Building the Kantorovich potential of three electrons on 10 sites of a kagome lattice

A finite lattice model has three electrons, at most one per site. Along two unit vectors at 60°, the sites are A (3,0), B (2,1), C (0,2), D (1,2), E (2,2), F (3,2), G (4,2), H (0,3), J (2,3), K (1,4):

      A
     B
  C D E F G
   H   J
      K

The Coulomb pair energy 60/r is rounded to w = 60, 35, 30, 23, 20, 17, 17, 15 at squared distances r² = 1, 3, 4, 7, 9, 12, 13, 16. The mean occupations are ρ = A 0.35, B 0.1, C 0.3, D 0.35, E 0.4, F 0.1, G 0.45, H 0.3, J 0.4, K 0.25. A plan is a mixture of configurations (lists of occupied sites) with these means, and V is the least mean repulsion of any plan. No quantum state with these occupations has less.

The pair energies are
   B  C  D  E  F  G  H  J  K
A 60 23 30 35 30 23 20 23 17
B    35 60 60 35 23 30 30 23
C       60 30 20 15 60 23 23
D          60 30 20 60 35 30
E             60 30 35 60 35
F                60 23 60 30
G                   17 35 23
H                      30 35
J                         60

Given any potential u on the sites, call a configuration's repulsion minus its sum of u its net energy. If c is the lowest of the 120 net energies, averaging gives V ≥ c + Σ u_i ρ_i. Start from the potential of ρ less the one unit of charge nearest the site (its own first), rounded: u = A 46, B 63, C 46, D 71, E 75, F 66, G 43, H 53, J 64, K 51. The lowest is DFK, with c = 90 − 71 − 66 − 51 = −98, so V ≥ −98 + 171.25 = 73.25.

If every lowest configuration has at most k electrons in a set S, but ρ(S) > k, raising u on S by δ gains δ(ρ(S) − k), until a fuller configuration ties. Each step scans many sets for an S with a large gain. It lists the configurations that are lowest, then one that ties with them soonest and its present net energy.
1. S = ABCEGHJK has ρ = 2.55 but gets 1 from DFK. AHJ has 3 there, at 73 − 46 − 53 − 64 = −90, so δ = 8/2 = 4. Now u = (50, 67, 50, 71, 79, 66, 47, 57, 68, 55), c = −102, V ≥ 79.45.
2. S = ABDEG has ρ = 1.65 but gets 1 from AHJ, BFH, BHJ, DFK. ADJ has 2 there, at 88 − 50 − 71 − 68 = −101, so δ = 1. Now u = (51, 68, 50, 72, 80, 66, 48, 57, 68, 55), c = −103, V ≥ 80.1.
3. S = EJK has ρ = 1.05 but gets at most 1 from ADJ, AHJ, BFH, BGH, BHJ, CEG, DFK, EGH. AEK has 2 there, at 87 − 51 − 80 − 55 = −99, so δ = 4. Now u = (51, 68, 50, 72, 84, 66, 48, 57, 72, 59), c = −107, V ≥ 80.3.
4. S = GJK has ρ = 1.1 but gets 1 from ADJ, AEK, AHJ, BHJ, CEG, DFK, EGH. BGK has 2 there, at 69 − 68 − 48 − 59 = −106, so δ = 1. Now u = (51, 68, 50, 72, 84, 66, 49, 57, 73, 60), c = −108, V ≥ 80.4.

The lowest configurations can now be mixed into ρ, and such a plan attains the bound:
probability | configuration | repulsion | sum of u
0.3 | CEG | 30 + 15 + 30 = 75 | 183
0.15 | ADJ | 30 + 23 + 35 = 88 | 196
0.15 | AHJ | 20 + 23 + 30 = 73 | 181
0.1 | BHJ | 30 + 30 + 30 = 90 | 198
0.1 | DFK | 30 + 30 + 30 = 90 | 198
0.1 | DGK | 20 + 30 + 23 = 73 | 181
0.05 | AEK | 35 + 17 + 35 = 87 | 195
0.05 | EGH | 30 + 35 + 17 = 82 | 190
Hence V = 0.3·75 + 0.15·88 + 0.15·73 + 0.1·90 + 0.1·90 + 0.1·73 + 0.05·87 + 0.05·82 = 80.4, which is 57.66 below the mean field, Σ_{i<j} w_ij ρ_i ρ_j ≈ 138.06. Relative to that 57.66, the gap was 12% initially, 1.6% after step 1, 0.52% after step 2 and 0.17% after step 3.

A state with this density exceeds V by its mean net energy above c. The next configurations are ADK (2 above), BFK (2 above), CEK (2 above), ACJ (3 above), EGK (3 above) and BGH (4 above), which ties with one other. So any state with this density, quantum or classical, whose repulsion is at most 80.6 has at least 90% of its probability on the nine lowest ones.